Density-matrix conditions for an 11-site piece of the triangular lattice in the attractive Hubbard model

The sites, with one orbital each, lie on a triangular grid:

       1
 2   3   4   5   6
   7       8       9
            10  11

The 14 nearest-neighbour bonds are 2–3–4–5–6, 10–11, 1–3, 1–4, 2–7, 3–7, 4–8, 5–8, 6–9, 8–10 and 9–11. The Hamiltonian is H = −t Σ hᵢⱼ + U Σ nᵢ↑nᵢ↓, where hᵢⱼ = Σσ (c†ᵢσ cⱼσ + h.c.) hops along a bond. Here t = 1 and U = −4, so energies are in units of t.

We bound E₀, the lowest energy of this finite lattice model with 11 electrons and any spin, by minimizing ⟨H⟩ under conditions that every two-electron density matrix obeys. The dual solutions are verified in interval arithmetic.

Bounds are rounded outwards (lower ones down, upper ones up, after a tiny safety margin that can shift even round values). Gaps, gains and their percentages come from the printed numbers.

The one-electron levels are −2.900, −2.076, −1.414, −1, −0.605, 0.750, 1 (twice), 1.414, 1.831 and 2, so 11 free electrons leave an open shell, with one in the orbital at 0.750. The best determinant found gives E₀ ≤ −27.071 and a Lanczos vector of spin 1/2 over 213,444 determinants gives E₀ ≤ −28.867, a correlation energy of 1.796.

Averaged over spin rotations and the four permutations of the sites that preserve H, the one- and two-electron density matrices have 1495 distinct entries, which fix ⟨H⟩ and are tied by ⟨Σnᵢ⟩ = 11 and ⟨c†c(Σnᵢ − 11)⟩ = 0. Condition D asks for ⟨A†A⟩ ≥ 0 for every combination A of products cc, which gives blocks of 66 singlet and 55 triplet pairs. Alone, it lets all 55 electron pairs take the ground state of two electrons with the one-body terms divided by 10. That energy is at least −4.0328 for a singlet and −0.4976 for a triplet, so E₀ ≥ 55×(−4.0328) = −221.8040. This puts 4.41 electrons in one orbital.

Q does the same for c†c†, and G for c†c less a constant, with 121 charge and 121 spin operators. T1 and T2 ask for ⟨A†A + AA†⟩ ≥ 0 with A made of ccc or of c†cc, in which three-electron terms cancel. Here their terms lie on at most two sites or on one of the 19 connected triples. Symmetry splits the blocks further.

conditions | largest block | seconds | E₀ ≥ | gap/correlation energy
DQ | 35 | 1.3 | −220.001 | 10642%
DG | 59 | 3.5 | −30.422 | 87%
DQG | 59 | 4.2 | −30.105 | 69%
DQG + T1 | 72 | 5.3 | −30.052 | 66%
DQG + T2 terms within a bond | 59 | 5.7 | −30.101 | 69%
DQG + T2 terms on any two sites | 163 | 7.3 | −29.926 | 59%
DQG + T1 + T2 | 223 | 13 | −29.793 | 52%
DQG at Sᶻ = ½, without the spin average | 117 | 49 | −29.469 | 34%

The optima found violate the missing conditions by these lowest eigenvalues, for A with a unit vector of coefficients over distinct products of spin orbitals.

optimum | Q (singlet, triplet) | G (charge, spin) | T1 (spin ½, 3/2) | T2 (spin ½, 3/2)
D | −2.7, −2.7 | −17, −20 | −3.3, −3.3 | −20, −20
DQ | imposed | −0.35, −4.5 | −0.50, −0.50 | −4.5, −4.5
DG | −0.18, −0.042 | imposed | −0.067, −0.0080 | −0.090, −0.052
DQG | imposed | imposed | −0.037, −0.0082 | −0.041, −0.028
DQG + T1 | imposed | imposed | imposed | −0.036, −0.025

A most violated T2 operator at the DQG optimum has 2%, 70% and 28% of its weight on one, two and three sites. Of the 0.312 that T1 and T2 gain together, T1 alone brings 17% and T2 within bonds 1%. Taking one block out of DQG lowers its unrounded bound by 189.896 for G's spin block, 0.163 for Q's singlets, 0.105 for G's charge block, 0.035 for D's singlets and 0.008 for Q's triplets, and by under 0.001 for D's triplets. Some of the uncertified optimal moments compare with the symmetry-averaged trial state's as follows.

moment | DQ | DQG | all five | trial state
⟨n₁⟩ | 1.000 | 1.194 | 1.175 | 1.232
⟨n₂⟩ | 1.000 | 0.866 | 0.871 | 0.831
⟨n₃⟩ | 1.000 | 0.756 | 0.724 | 0.700
⟨n₄⟩ | 1.000 | 0.842 | 0.822 | 0.873
⟨n₅⟩ | 1.000 | 0.940 | 0.950 | 0.828
⟨n₁↑n₁↓⟩ | 5.000 | 0.503 | 0.488 | 0.491
⟨n₂↑n₂↓⟩ | 5.000 | 0.334 | 0.332 | 0.303
⟨n₃↑n₃↓⟩ | 5.000 | 0.260 | 0.224 | 0.201
⟨n₄↑n₄↓⟩ | 5.000 | 0.304 | 0.277 | 0.265
⟨n₅↑n₅↓⟩ | 5.000 | 0.360 | 0.356 | 0.258
⟨h₁₃⟩ | 0.000 | 0.929 | 0.923 | 0.952
⟨h₁₄⟩ | 0.000 | 0.912 | 0.945 | 0.895
⟨h₂₃⟩ | 0.000 | 0.817 | 0.825 | 0.829
⟨h₂₇⟩ | 0.000 | 1.201 | 1.212 | 1.300
⟨h₃₄⟩ | 0.000 | 0.671 | 0.690 | 0.667
⟨S₁·S₃⟩ | 0.000 | −0.051 | −0.057 | −0.059
⟨S₁·S₄⟩ | 0.000 | −0.052 | −0.059 | −0.049
⟨S₂·S₃⟩ | 0.000 | −0.044 | −0.050 | −0.052
⟨S₂·S₇⟩ | 0.000 | −0.082 | −0.086 | −0.098
natural occupation 5 | 1.000 | 1.714 | 1.693 | 1.746
natural occupation 6 | 1.000 | 0.815 | 0.773 | 0.991
natural occupation 7 | 1.000 | 0.389 | 0.437 | 0.214

As the electron number N varies, the first three rungs give these lower bounds.

N | best determinant | trial spin | E₀ ≤ | DQ | DG | DQG | last gap/correlation energy
7 | −18.832 | 1/2 | −20.157 | −85.600 | −21.320 | −21.271 | 84%
8 | −21.910 | 0 | −23.418 | −113.508 | −23.842 | −23.781 | 24%
9 | −23.409 | 1/2 | −25.047 | −145.379 | −26.230 | −26.144 | 67%
10 | −26.093 | 0 | −27.918 | −181.035 | −28.475 | −28.368 | 25%
11 | −27.071 | 1/2 | −28.867 | −220.001 | −30.422 | −30.105 | 69%
12 | −29.539 | 0 | −31.246 | −185.197 | −32.080 | −31.683 | 26%
13 | −30.498 | 1/2 | −31.885 | −153.373 | −33.614 | −33.181 | 93%